When does the tail (r − 2)²/r⁸ outside a hard core first bind in two dimensions, |m| = 1? Pointwise and averaged bounds

Take H = −∇² − g v(r) (ħ = 1, mass ½) in the continuum in two dimensions, with v(r) = (r − 2)²/r⁸ outside a hard core at r = 1, where the wavefunction vanishes. Bound states with |m| = 1 appear at g = g₁, g₂, …. Write the radial function at zero energy as f/r, and bound g₁ by iterating from f₀ = 1 − 1/r². Compare the start 1 − 1/r⁴, and the case of |m| = 2.

Bounds are rounded outwards (lower ones down, upper ones up), and Temple's parameter ρ is rounded down. Errors and gaps come from the printed numbers.

Let h = Gf be the bounded solution of −h″ + h′/r = v f with h(1) = 0. G has a positive kernel and eigenvalues 1/gⱼ, so g₁ lies between the extremes of f/Gf for any positive f (Collatz–Wielandt). Put fₙ₊₁ = Gfₙ.

v f₀ = 1/r⁶ − 4/r⁷ + 3/r⁸ + 4/r⁹ − 4/r¹⁰
f₁ = 17/5040 − 1/(24r⁴) + 4/(35r⁵) − 1/(16r⁶) − 4/(63r⁷) + 1/(20r⁸)
f₀/f₁ has an interior minimum just above 128 at r ≈ 1.07, and has its maximum 1/(17/5040) = 5040/17 ≈ 296.47 at r = ∞.
v f₁ = 17/(5040r⁶) − 17/(1260r⁷) + 17/(1260r⁸) − 1/(24r¹⁰) + 59/(210r¹¹) − 1153/(1680r¹²) + 811/(1260r¹³) + 17/(315r¹⁴) − 143/(315r¹⁵) + 1/(5r¹⁶)
f₂ = 12757/605404800 − 17/(120960r⁴) + 17/(44100r⁵) − 17/(60480r⁶) + 1/(1920r⁸) − 59/(20790r⁹) + 1153/(201600r¹⁰) − 811/(180180r¹¹) − 17/(52920r¹²) + 11/(4725r¹³) − 1/(1120r¹⁴)
f₁/f₂ has its minimum, from the slopes, (37/2520)/(1179/11211200) = 1481480/10611 ≈ 139.62 at r = 1, and has its maximum (17/5040)/(12757/605404800) = 2042040/12757 ≈ 160.07 at r = ∞. Then f₃ and f₄ are found in the same way, but not written out.

G is symmetric, so aᵢ₊ⱼ = ∫₁^∞ v fᵢ fⱼ dr/r depends only on i + j, and each aₖ/aₖ₊₁ is a Rayleigh quotient above g₁.
a₀ = 1/6 − 4/7 + 1/4 + 8/9 − 7/10 − 4/11 + 1/3 = 53/13860 ≈ 0.003823954
a₁ ≈ 0.00002589203, a₀/a₁ = 118067040/799433 ≈ 147.6885
a₂ ≈ 1.785774×10⁻⁷, a₁/a₂ ≈ 144.9905
a₃ ≈ 1.235166×10⁻⁹, a₂/a₃ ≈ 144.5777
a₄ ≈ 8.547719×10⁻¹², a₃/a₄ ≈ 144.5024

Temple's inequality needs a number ρ ≤ g₂. Here Tr G = ∫₁^∞ r v (1 − 1/r²) dr/2 = 3/280 ≈ 0.010714, so g₁ ≤ a₁/a₂ ≤ 145 gives g₂ ≥ 1/(3/280 − 1/145) ≥ 261. With ρ = 261, g₁ ≥ (ρaₖ₊₁ − aₖ)/(ρaₖ₊₂ − aₖ₊₁) if the numerator is positive, and k = 0 gives about 0.00293386/0.0000207167. The row for fₙ gives the extremes of fₙ₋₁/fₙ, and then Temple's lower and Rayleigh's upper bound from the unrounded moments up to a₂ₙ, each pair with its relative gap.

iterate | least ratio | greatest | gap/g₁ | Temple | Rayleigh | gap/g₁
f₁ | 128 | 297 | 117% | 141.6 | 145.00 | 2.4%
f₂ | 139.6 | 161 | 15% | 144.408 | 144.503 | 0.066%
f₃ | 143.2 | 146.5 | 2.3% | 144.4808 | 144.48454 | 0.0026%
f₄ | 144.20 | 144.81 | 0.42% | 144.48363 | 144.483790 | 0.00011%

A validated node count gives 144.4837564 < g₁ < 144.4837565, and g₂ ≈ 699.5. Measured from the middle of that interval, the last step divided the least ratio's error by 4.5 and Rayleigh's by 23. Knowing g₂ ≥ 699 would raise Temple's bound at f₂ to 144.4827, and cut its error from 0.052% to 0.00073%.

Starting instead from f₀ = 1 − 1/r⁴:
v f₀ = 1/r⁶ − 4/r⁷ + 4/r⁸ − 1/r¹⁰ + 4/r¹¹ − 4/r¹²
f₁ = 293/55440 − 1/(24r⁴) + 4/(35r⁵) − 1/(12r⁶) + 1/(80r⁸) − 4/(99r⁹) + 1/(30r¹⁰)
f₀/f₁ has an interior minimum just above 137.7 at r ≈ 1.1, and has an interior maximum just below 194 at r ≈ 2.6.
v f₁ = 293/(55440r⁶) − 293/(13860r⁷) + 293/(13860r⁸) − 1/(24r¹⁰) + 59/(210r¹¹) − 99/(140r¹²) + 83/(105r¹³) − 77/(240r¹⁴) − 179/(1980r¹⁵) + 97/(396r¹⁶) − 146/(495r¹⁷) + 2/(15r¹⁸)
f₂ = 837/23823800 − 293/(1330560r⁴) + 293/(485100r⁵) − 293/(665280r⁶) + 1/(1920r⁸) − 59/(20790r⁹) + 33/(5600r¹⁰) − 83/(15015r¹¹) + 11/(5760r¹²) + 179/(386100r¹³) − 97/(88704r¹⁴) + 146/(126225r¹⁵) − 1/(2160r¹⁶)
f₁/f₂ has an interior minimum just above 143 at r ≈ 1.07, and has its maximum (293/55440)/(837/23823800) = 2266355/15066 ≈ 150.43 at r = ∞.
a₀ = 1/6 − 4/7 + 1/2 − 1/5 + 8/11 − 2/3 + 1/14 − 4/15 + 1/4 = 7/660 ≈ 0.01060606
a₁ ≈ 0.00007308635, a₀/a₁ ≈ 145.1168
a₂ ≈ 5.055243×10⁻⁷, a₁/a₂ ≈ 144.5753
So a₁/a₂ gives g₁ ≤ 144.576, an error of 0.064% instead of 0.36%, and f₁/f₂ lies between 143.0 and 150.5, a gap of 5.2% instead of 15%.

For |m| = 2, the radial function is f/r², −h″ + 3h′/r = v f with h(1) = 0, and aᵢ₊ⱼ = ∫₁^∞ v fᵢ fⱼ dr/r³. From f₀ = 1 − 1/r²:
v f₀ = 1/r⁶ − 4/r⁷ + 3/r⁸ + 4/r⁹ − 4/r¹⁰
f₁ = 293/110880 − 1/(32r⁴) + 4/(45r⁵) − 1/(20r⁶) − 4/(77r⁷) + 1/(24r⁸)
f₀/f₁ has an interior minimum just above 165 at r ≈ 1.09, and has its maximum 1/(293/110880) = 110880/293 ≈ 378.43 at r = ∞. Then f₂ is found in the same way, but not written out.
a₀ = 1/8 − 4/9 + 1/5 + 8/11 − 7/12 − 4/13 + 2/7 = 907/360360 ≈ 0.002516928
a₁ ≈ 0.000013921287, a₀/a₁ = 928100448/5133383 ≈ 180.7970
a₂ ≈ 7.7774784×10⁻⁸, a₁/a₂ ≈ 178.9949
a₃ ≈ 4.3523865×10⁻¹⁰, a₂/a₃ ≈ 178.6946
a₄ ≈ 2.4364827×10⁻¹², a₃/a₄ ≈ 178.6340
Tr G = 13/1440 ≈ 0.0090278 and g₁ ≤ a₁/a₂ ≤ 179 allow ρ = 290. Temple's quotient at f₂ is about (4.84444×10⁻⁸)/(2.71341×10⁻¹⁰), so the moments give 178.536 ≤ g₁ ≤ 178.635, while f₁/f₂ lies between 174.6 and 196. These gaps are 0.055% and 12% of the node count's g₁ ≈ 178.6.